Levels of a harmonic trap with a Gaussian dimple, bounded by its classical partition function

In the continuum in three dimensions, H = −½∇² + V(r) (ħ = 1, unit mass), with V(r) = r²/2 − 20e^(−8r²). Bound the lowest level E for ℓ = 0, 1, 2, 4, 5, 6 and 8, from integrals of the Boltzmann factor e^(−tV). Errors, in brackets, are relative to the kinetic energy.

Bounds are rounded outwards (lower ones down, upper ones up). Errors come from the printed numbers, unless stated otherwise.

Dividing out r^ℓ makes each of these levels a ground state in D = 3 + 2ℓ dimensions. There the classical partition function is Z = cJ/(0.5t)^(D/2), with J = ∫r^(D−1) e^(−tV) dr and c = 2^(1−D)/Γ(D/2). Golden–Thompson gives e^(−tE) ≤ Z for every t (Symanzik's bound). One can instead bound the kinetic energy by the density's entropy (log-Sobolev), and then use Gibbs' variational principle. That raises the bound to E ≥ (D ln(e/2) − ln Z)/t, which is exact for an oscillator. For comparison, Hardy's inequality gives E ≥ min[V + 0.125(D − 2)²/r²]. From above, ψ = e^(−tV/2) has the energy ⟨V⟩ + 0.125t²⟨V′²⟩, where V′ = r + 320r e^(−8r²). Integrals are enclosed in interval arithmetic, and errors are measured from the middle of a validated node count's interval.

For ℓ = 0, D = 3, c = 1/(2√π) and −1.469 < E < −1.468, with a kinetic energy near 4.67.
- Hardy's inequality gives the minimum of V + 0.125/r², at r ≈ 0.18, so E ≥ −11.57 (216%).
- Symanzik, at t = 0.47: J ≈ 14.53 and ln Z ≈ 3.583, so E ≥ −7.63 (132%).
- Log-Sobolev, at t = 0.45: J ≈ 11.89, so tE is at least about 0.921 − 3.448, and E ≥ −5.62 (89%). Numerically, Gibbs' step causes 84% of the unrounded error.
- The trial state, at t = 0.31: ⟨V⟩ ≈ 2.656 and ⟨V′²⟩ ≈ 203.06, so E ≤ 5.10 (141%).

The log-Sobolev bound in the other sectors:
ℓ | c | t | J | ln Z | lower
1 | 1/(12√π) | 0.69 | 17.16 | 2.446 | −1.33 (244%)
2 | 1/(120√π) | 0.94 | 33.09 | 0.782 | 1.45 (115%)
4 | 1/(30240√π) | 1.45 | 174.4 | −3.959 | 5.05 (16%)
5 | 1/(665280√π) | 1.7 | 443.3 | −6.830 | 6.36 (4.3%)
6 | 1/(17297280√π) | 1.9 | 1393.8 | −9.6139 | 7.482 (0.48%)
8 | 1/(17643225600√π) | 2 | 59646.33874 | −13.169794624 | 9.49999909 (0.000019%)

The other two lower bounds, the trial state's upper bound, and the true level with its uncertified kinetic energy:
ℓ | Hardy | Symanzik | trial state | E between | ⟨T⟩
1 | 1.49 (58%) | −3.52 (390%) | 6.03 (243%) | 2.361 and 2.362 | 1.51
2 | 2.49 (56%) | −0.80 (242%) | 6.04 (144%) | 3.489 and 3.490 | 1.77
4 | 4.49 (37%) | 2.76 (99.6%) | 6.51 (37%) | 5.499 and 5.500 | 2.75
5 | 5.49 (31%) | 4.02 (76%) | 7.03 (16%) | 6.499 and 6.500 | 3.25
6 | 6.49 (27%) | 5.15 (63%) | 7.72 (5.9%) | 7.4999 and 7.5000 | 3.75
8 | 8.49 (21%) | 6.95 (54%) | 9.5017 (0.036%) | 9.49999998 and 9.49999999 | 4.75

Hardy beats Symanzik for ℓ = 1, 2, 4, 5, 6 and 8, and also beats log-Sobolev for ℓ = 1 and 2.